The hyperfine ground state of a manganese ion with 35 nuclei

A spin 3/2, S₁, has H = Σ A S₁·I (model values, MHz) with 1 × ⁵⁵Mn (I = 5/2, A = 50), 4 × ¹H (I = 1/2, A = 40), 6 × ³⁵Cl (I = 3/2, A = 15), 12 × ¹H (I = 1/2, A = 12), 2 × ³⁵Cl (I = 3/2, A = 5), 4 × ¹⁴N (I = 1, A = 4) and 6 × ¹⁴N (I = 1, A = 1). Bound the lowest energy E₀.

Bounds are rounded outwards (lower ones down, upper ones up), term by term in the sums for δ. Errors come from the printed bounds.

E₀ is at least the sum of the minima of H's parts, and for spins a ≤ b a dot product lies between −a(b+1) and ab. Nucleus by nucleus, E₀ ≥ −50×(3/2)×(5/2 + 1) − 4×40×(1/2)×(3/2 + 1) − 6×15×(3/2)×(3/2 + 1) − 12×12×(1/2)×(3/2 + 1) − 2×5×(3/2)×(3/2 + 1) − 4×4×1×(3/2 + 1) − 6×1×1×(3/2 + 1) = −1072.5.

Call the groups' total spins S₂ to S₈. A star of bonds has no sign problem, so by Perron–Frobenius the ground state has each at its largest size, K = 5/2 for S₂, 4×1/2 = 2 for S₃, 6×3/2 = 9 for S₄, 12×1/2 = 6 for S₅, 2×3/2 = 3 for S₆, 4×1 = 4 for S₇ and 6×1 = 6 for S₈. Lieb–Mattis gives its total spin, S = |5/2 + 2 + 9 + 6 + 3 + 4 + 6 − 3/2| = 31. The collinear state gives E₀ ≤ −(3/2)×(50×5/2 + 40×2 + 15×9 + 12×6 + 5×3 + 4×4 + 1×6) = −673.5, and group by group E₀ ≥ −50×(3/2)×(5/2 + 1) − 40×(3/2)×(2 + 1) − 15×(3/2)×(9 + 1) − 12×(3/2)×(6 + 1) − 5×(3/2)×(3 + 1) − 4×(3/2)×(4 + 1) − 1×(3/2)×(6 + 1) = −864.

Slice the couplings into nested layers, each with one coupling to a sum of spins S(…):
  10 S₁·S₂ ≥ −10×(3/2)×(5/2 + 1) = −52.5
  25 S₁·S(2,3) ≥ −25×(3/2)×(9/2 + 1) = −206.25
  3 S₁·S(2,3,4) ≥ −3×(3/2)×(27/2 + 1) = −65.25
  7 S₁·S(2,3,4,5) ≥ −7×(3/2)×(39/2 + 1) = −215.25
  S₁·S(2…6) ≥ −1×(3/2)×(45/2 + 1) = −35.25
  3 S₁·S(2…7) ≥ −3×(3/2)×(53/2 + 1) = −123.75
  S₁·S(2…8) ≥ −1×(3/2)×(65/2 + 1) = −50.25
So E₀ ≥ −748.5.

Split S₁ into 3 spins 1/2, and minimize each alone. For spin 1/2 and A > 0 the ground state has every group up and the central spin down, mixed with single flip-flops. Its energy is −ΣAK/2 − δ, where the secular equation reads δ = Σ A²K/(2ΣAK + 2δ − A). Here 2ΣAK = 898 and A²K = 50²×5/2 = 6250, 40²×2 = 3200, 15²×9 = 2025, 12²×6 = 864, 5²×3 = 75, 4²×4 = 64, 1²×6 = 6. The right side falls with δ, so upper and lower bounds alternate, starting from half the largest A:
  δ ≤ 25 gives δ ≥ 6250/898 + 3200/908 + 2025/933 + 864/936 + 75/943 + 64/944 + 6/947 ≥ 6.95 + 3.52 + 2.17 + 0.92 + 0.07 + 0.06 + 0.006 = 13.696
  δ ≥ 13.696 gives δ ≤ 6250/875.392 + 3200/885.392 + 2025/910.392 + 864/913.392 + 75/920.392 + 64/921.392 + 6/924.392 ≤ 7.14 + 3.62 + 2.23 + 0.95 + 0.09 + 0.07 + 0.007 = 14.107
  δ ≤ 14.107 gives δ ≥ 6250/876.214 + 3200/886.214 + 2025/911.214 + 864/914.214 + 75/921.214 + 64/922.214 + 6/925.214 ≥ 7.132 + 3.61 + 2.222 + 0.945 + 0.081 + 0.069 + 0.006 = 14.065
  δ ≥ 14.065 gives δ ≤ 6250/876.13 + 3200/886.13 + 2025/911.13 + 864/914.13 + 75/921.13 + 64/922.13 + 6/925.13 ≤ 7.134 + 3.612 + 2.223 + 0.946 + 0.082 + 0.07 + 0.007 = 14.074
So E₀ ≥ −3×(898/4 + 14.074) = −715.722.

From above, couple spins of sizes a and b to c (a ⊗ b → c), step by step. In a coupled state Sᵢ acts as gᵢS(X) (projection theorem), with g = 1 at first. Joining X to Y adds the energy G times the product S(X)·S(Y), where G = Σ A gᵢgⱼ over the bonds between them:
  Align S(2,3,4,5) to 39/2: g = 4/39 for spin 2, 5/39 for spin 5/2, 4/13 for spin 6 and 6/13 for spin 9.
  Align S(6,7,8) to 13: g = 3/13 for spin 3, 4/13 for spin 4 and 6/13 for spin 6.
  S₁ with S(2,3,4,5), 3/2 ⊗ 39/2 → 18: product (342 − 3.75 − 399.75)/2 = −30.75, G = 50×(5/39) + 40×(4/39) + 15×(6/13) + 12×(4/13) = 824/39, energy −8446/13; g scales by (3.75 − 30.75)/342 = −3/38 and 41/38.
  S(1…5) with S(6,7,8), 18 ⊗ 13 → 31: product (992 − 342 − 182)/2 = 234, G = 5×(−3/38)×(3/13) + 4×(−3/38)×(4/13) + 1×(−3/38)×(6/13) = −111/494, energy −999/19.
So E₀ ≤ −8446/13 − 999/19 < −702.27, with S = 31.

Diagonalizing 120 states certifies −714.64 ≤ E₀ ≤ −714.63 MHz. Measured from the upper end, and relative to the 41.13 that it gains below the collinear state, the errors are 870% for nuclei, 363% for groups, 82% for layers, 2.7% for δ and 30% for the coupled state. At total Sᶻ = 31, ⟨Sᶻ⟩ ≈ −1.407 for S₁, 2.455 for S₂, 1.976 for S₃, 8.984 for S₄, 5.993 for S₅, 2.999 for S₆, 3.999 for S₇ and 6.000 for S₈, which add up to it apart from rounding.